Which solvable potential comes closest to the attractive Hellmann potential?

In the continuum in three dimensions, H = −½∇² + V(r) in atomic units, with V(r) = −(1 + 0.5e^(−0.2r))/r. With n radial nodes, bound the levels (n = 0, ℓ = 0), (n = 0, ℓ = 1), (n = 0, ℓ = 2) and (n = 2, ℓ = 0) by pointwise comparison with solvable potentials. Errors, in brackets, are relative to the binding energy.

Bounds are rounded outwards (lower ones down, upper ones up). Errors and the gap come from the printed numbers.

Let U be V plus the centrifugal term. If U − W ≥ c everywhere, min–max puts each level above c plus W's level, and U − W ≤ c puts it below. Each c is proved in interval arithmetic, for rounded parameters. Only some of the forms tried are listed. On each side the last is the best, leaving aside any that barely improves on a simpler one. Errors are measured from the middle of the node count's interval.

For n = 0, ℓ = 0, U = −(1 + 0.5e^(−0.2r))/r, and a validated node count gives −1.034201 < E < −1.034200.
- The Coulomb form, W = ½[s(s − 1)/r² − b/r], has the level ½[−b²/(2n + 2s)²]. With s = 1 and b = 3: W = −1.5/r and U − W ≥ 0, tightest at r = ∞. Adding ½[−(3/2)²] ≈ −1.1250 gives E ≥ −1.125 (8.8%).
- Kratzer, with s = 0.97 and b = 2.85: W = −0.01455/r² − 1.425/r and U − W ≥ −0.0005, tightest at r ≈ 0.40 and ∞. Adding ½[−(2.85/1.94)²] ≈ −1.0791 gives E ≥ −1.080 (4.4%).
- The Eckart form, W = ½[s(s − 1)α²/sinh²(αr) − bα coth(αr)], has the level ½[−b²/(2n + 2s)² − α²(n + s)²] if b > 2α(n + s)². With α = 0.13, s = 1 and b = 3: W = −0.195 coth(0.13r) and U − W ≥ 0.09902, tightest at r ≈ 1.3. Adding ½[−(3/2)² − 0.13²] ≈ −1.133450 gives E ≥ −1.03443 (0.022%).
- The oscillator form, W = ½[s(s − 1)/r² + b²r²], has the level ½[b(4n + 2s + 1)]. With s = 1 and b = 0.641: W = 0.2054405r² and U − W ≤ −1.375, tightest at r ≈ 1.5. Adding ½[0.641·3] ≈ 0.962 gives E ≤ −0.41 (60%).
- Coulomb, with s = 1 and b = 2.99: W = −1.495/r and U − W ≤ 0.0862, tightest at r ≈ 0.74. Adding ½[−(2.99/2)²] ≈ −1.11751 gives E ≤ −1.0313 (0.28%).
- From above, the search found no gain from moving s away from 1 in the Coulomb and oscillator forms.
The gap is 0.30%. This is how far the two best curves lie from U:
r | 0.19 | 0.44 | 0.89 | 1.6 | 2.5
probability inside r | 2% | 15% | 50% | 86% | 98%
Eckart, below | 0.00071 | 0.00042 | 0.00010 | 0.00004 | 0.00065
Coulomb, above | 0.01439 | 0.00184 | 0.00021 | 0.00375 | 0.00951

For n = 0, ℓ = 1, U = −(1 + 0.5e^(−0.2r))/r + 1/r², and a validated node count gives −0.207843 < E < −0.207842.
- Kratzer, with s = 1.81 and b = 2.4: W = 0.73305/r² − 1.2/r and U − W ≥ −0.0009, tightest at r ≈ 2.0 and ∞. Adding ½[−(2.4/3.62)²] ≈ −0.2198 gives E ≥ −0.221 (6.3%).
- Eckart, with α = 0.1, s = 1.99 and b = 2.95: W = 0.0098505/sinh²(0.1r) − 0.1475 coth(0.1r) and U − W ≥ 0.086102, tightest at r ≈ 4.6. Adding ½[−(2.95/3.98)² − 0.199²] ≈ −0.294494 gives E ≥ −0.20840 (0.27%).
- Coulomb, with s = 2 and b = 2.89: W = 1/r² − 1.445/r and U − W ≤ 0.05693, tightest at r ≈ 2.8. Adding ½[−(2.89/4)²] ≈ −0.26100 gives E ≤ −0.2040 (1.8%).
- Eckart, with α = 0.043, s = 2 and b = 2.91: W = 0.001849/sinh²(0.043r) − 0.062565 coth(0.043r) and U − W ≤ 0.06364, tightest at r ≈ 2.7. Adding ½[−(2.91/4)² − 0.086²] ≈ −0.26833 gives E ≤ −0.2046 (1.6%).

For n = 0, ℓ = 2, U = −(1 + 0.5e^(−0.2r))/r + 3/r², and a validated node count gives −0.071439 < E < −0.071438.
- Kratzer, with s = 2.58 and b = 1.98: W = 2.0382/r² − 0.99/r and U − W ≥ −0.00034, tightest at r ≈ 5.2. Adding ½[−(1.98/5.16)²] ≈ −0.07362 gives E ≥ −0.0740 (3.6%).
- Eckart, with α = 0.064, s = 2.91 and b = 2.64: W = 0.0113829888/sinh²(0.064r) − 0.08448 coth(0.064r) and U − W ≥ 0.048493, tightest at r ≈ 10. Adding ½[−(2.64/5.82)² − 0.18624²] ≈ −0.120223 gives E ≥ −0.07173 (0.41%).
- Oscillator, with s = 3 and b = 0.0321: W = 3/r² + 0.000515205r² and U − W ≤ −0.15787, tightest at r ≈ 11. Adding ½[0.0321·7] ≈ 0.11235 gives E ≤ −0.0455 (36%).
- Coulomb, with s = 3 and b = 2.6: W = 3/r² − 1.3/r and U − W ≤ 0.02525, tightest at r ≈ 6.9. Adding ½[−(2.6/6)²] ≈ −0.09389 gives E ≤ −0.0686 (4.0%).

For n = 2, ℓ = 0, U = −(1 + 0.5e^(−0.2r))/r, and a validated node count gives −0.07790 < E < −0.07789.
- Coulomb, with s = 1 and b = 3: W = −1.5/r and U − W ≥ 0, tightest at r = ∞. Adding ½[−(3/6)²] ≈ −0.12500 gives E ≥ −0.1250 (60%).
- Kratzer, with s = 0.88 and b = 2.72: W = −0.0528/r² − 1.36/r and U − W ≥ −0.00012, tightest at r ≈ 0.79 and ∞. Adding ½[−(2.72/5.76)²] ≈ −0.11150 gives E ≥ −0.1117 (43%).
- Eckart, with α = 0.08, s = 0.99 and b = 2.96: W = −0.00003168/sinh²(0.08r) − 0.1184 coth(0.08r) and U − W ≥ 0.07157, tightest at r ≈ 9.9. Adding ½[−(2.96/5.98)² − 0.2392²] ≈ −0.15111 gives E ≥ −0.0796 (2.2%).
- Coulomb, with s = 1 and b = 2.6: W = −1.3/r and U − W ≤ 0.02525, tightest at r ≈ 6.9. Adding ½[−(2.6/6)²] ≈ −0.09389 gives E ≤ −0.0686 (12%).

By these comparisons, the step from (n = 0, ℓ = 1) up to (n = 2, ℓ = 0) is between 0.125 and 0.140, which proves their order.